Two qubits with ZZ coupling, and two modes with anisotropic and transverse coupling

With Pauli matrices X, Y, Z and untruncated oscillators a and b, in units of a's quantum,
H = 1.5(Z₁ + Z₂) + 0.25Z₁Z₂ + a†a + 1.5b†b + [(0.6X₂ − 0.3iY₂)a† + h.c.] + 0.4(X₁ + X₂)(b + b†).
Bound the ground energy E from below, by sums of squares and by constraints on the ground state's moments.

Bounds are rounded outwards (lower ones down, upper ones up). Gaps and percentages come from the printed numbers, unless stated otherwise.

H is real and commutes with Z₁Z₂(−1)^(a†a + b†b). A Ritz state with up to 8 quanta gives E ≤ −2.87746798, which is S ≈ 0.127 below the uncoupled level at −2.750. Dropping the squares A†A with A = 0.6X₂ − 0.3iY₂ + a and 1.5A†A with A = (4/15)(X₁ + X₂) + b leaves −199/300 + 1.5Z₁ + 1.14Z₂ − (16/75)X₁X₂ + 0.25Z₁Z₂, so E ≥ −3.0620, a gap of 1.5 S.

Any other squares A†A may be dropped too, if what remains acts on the qubits alone. Letting A combine a, a†, b, b† and qubit operators of the same symmetry gives −2.8811, closing 98% of that gap. Further terms in A, the best pair first, with the runners-up in brackets:
Z₂a and Z₂a†: −2.8790, 99% closed (in their place, the pair with Z₂b would reach about −2.8792 and that with Z₁Z₂a −2.8792).
Z₁Z₂b and Z₁Z₂b†: −2.87802, 99.7% closed (in their place, the pair with X₁X₂b would reach about −2.87803 and that with Y₁Y₂b −2.87817).

Pruned and rounded, such a certificate is H = R + Σ Qᵢⱼvᵢ†vⱼ, with Q positive semidefinite and given by its lower triangle:
v = (X₁, iY₁, X₂, iY₂, a, b, b†, Z₂a, Z₂a†),
Q = [0.659; −0.625, 0.61; 0.005, 0.012, 0.616; 0.007, −0.005, −0.625, 0.676; 0, 0, 0, 0, 0.001; 0.279, −0.124, 0.296, −0.114, 0, 1.449; 0.121, −0.124, 0.104, −0.114, 0, 0, 0.051; −0.002, 0.006, −0.384, 0.51, 0, 0.025, −0.044, 0.974; 0.002, 0.006, −0.084, 0.09, 0, 0.044, −0.025, 0, 0.025].
Expanding reproduces H's terms with oscillators, for example:
X₂a: 0.51 + 0.09 = 0.6
iY₂a: 0.384 − 0.084 = 0.3
X₁b: 0.279 + 0.121 = 0.4
X₂b: 0.296 + 0.104 = 0.4
a†a: 0.001 + 0.974 + 0.025 = 1
b†b: 1.449 + 0.051 = 1.5
iY₁b: 0.124 − 0.124 = 0
iY₂b: 0.114 − 0.114 = 0
X₁Z₂a: −0.002 + 0.002 = 0
iY₁Z₂a: −0.006 + 0.006 = 0
What remains is R = −2.637 + 0.25(Z₁ + Z₂) − 0.01(X₁X₂ − Y₁Y₂) + 0.25Z₁Z₂, whose lowest eigenvalue gives E ≥ −2.888. This short version closes 94% of the first gap.

Allowing every A that is linear in the oscillators is the same as minimizing ⟨H⟩ over moments of degree 2 with all ⟨A†A⟩ ≥ 0, and gives −2.87764. An eigenstate also has ⟨[H, O]⟩ = 0, which that optimum violates. Of the most violated cases, these four gain most, with shares from unrounded bounds:
[H, X₁Z₂a] = 0.3X₁X₂ − 0.6iX₁Y₂ + 0.5iY₁a − X₁Z₂a + 3iY₁Z₂a − 0.6(X₁X₂a² − X₁X₂a†a) − 1.2i(X₁Y₂a² + X₁Y₂a†a) − 0.8i(X₁Y₂ab + X₁Y₂b†a) has the mean −0.0035. Imposed alone, it closes 2.2% of what is left.
[H, X₁a] = −0.6X₁X₂ + 0.3iX₁Y₂ − X₁a + 3iY₁a + 0.5iY₁Z₂a has the mean −0.0031. Imposed alone, it closes 1.9% of what is left.
[H, iY₁a] = −0.6iY₁X₂ − 0.3Y₁Y₂ + 3X₁a − iY₁a + 0.5X₁Z₂a − 0.8(Z₁ab + Z₁b†a) has the mean 0.0035. Imposed alone, it closes 1.6% of what is left.
[H, iY₁Z₂a] = 0.3iY₁X₂ + 0.6Y₁Y₂ + 0.5X₁a + 3X₁Z₂a − iY₁Z₂a − 0.6i(Y₁X₂a² − Y₁X₂a†a) + 1.2(Y₁Y₂a² + Y₁Y₂a†a) + 0.8(Y₁Y₂ab + Y₁Y₂b†a − Z₁Z₂ab − Z₁Z₂b†a) has the mean 0.0031. Imposed alone, it closes 1.0% of what is left.
A ground state has ⟨O†[H, O]⟩ ≥ 0 as well, since O cannot lower its energy. The cases that limit the fourth moments are
O = a²: ⟨1.2X₂a†²a − 0.6iY₂a†²a + 2a†²a²⟩ ≤ 0.
O = ab: ⟨0.4(X₁a†b†a + X₂a†b†a) + 0.6X₂a†b†b − 0.3iY₂a†b†b + 2.5a†b†ab⟩ ≤ 0.
O = b²: ⟨0.8(X₁b†²b + X₂b†²b) + 3b†²b²⟩ ≤ 0.

In the table O runs over the products whose commutator fits the degree, and ⟨Oᵢ†[H, Oⱼ]⟩ is a positive matrix.
constraints | moments | lower bound | gap/S | time
degree 2: squares | 65 | −2.87764 | 0.0014 | 20 ms
and [H, O] | 65 | −2.877540 | 5.7e-4 | 30 ms
and O†[H, O] | 65 | −2.877540 | 5.7e-4 | 60 ms
degree 4: squares alone | 291 | −2.87764 | 0.0014 | 0.3 s
and O†[H, O] for O = a², ab, b² | 291 | −2.87746892 | 7.4e-6 | 0.3 s
and [H, O] | 291 | −2.87746842 | 3.5e-6 | 0.3 s
and O†[H, O] | 291 | −2.87746800* | 1.6e-7 | 1 s
*Proved, but the solver was too inaccurate to tell whether these constraints give more.
Squares of degree 4 alone gain nothing, as their quartic terms cannot cancel. The solver's residuals are bounded with the ground state's ‖aᵏψ‖ ≤ 0.9ᵏ and ‖bᵏψ‖ ≤ (8/15)ᵏ, which follow from taking those powers for O. Maximizing ⟨H⟩ under the last row's constraints gives E ≤ −2.8774679 with no trial state.

With ⟨H⟩ held below the Ritz bound, the sixth row encloses these moments of the equal mixture of ground states:
moment | first row's optimum (uncertified) | proved
⟨Z₁⟩ | −0.976 | [−0.9759, −0.9758]
⟨Z₂⟩ | −0.943 | [−0.9432, −0.9431]
⟨Z₁Z₂⟩ | 0.921 | [0.9216, 0.9217]
⟨X₂a⟩ | −0.139 | [−0.1373, −0.1372]
⟨iY₂a⟩ | 0.096 | [0.0955, 0.0956]
⟨X₁b⟩ | −0.118 | [−0.1184, −0.1183]
⟨X₂b⟩ | −0.138 | [−0.1378, −0.1377]
⟨a²⟩ | 0.112 | [0.1110, 0.1111]
⟨a†a⟩ | 0.031 | [0.0302, 0.0303]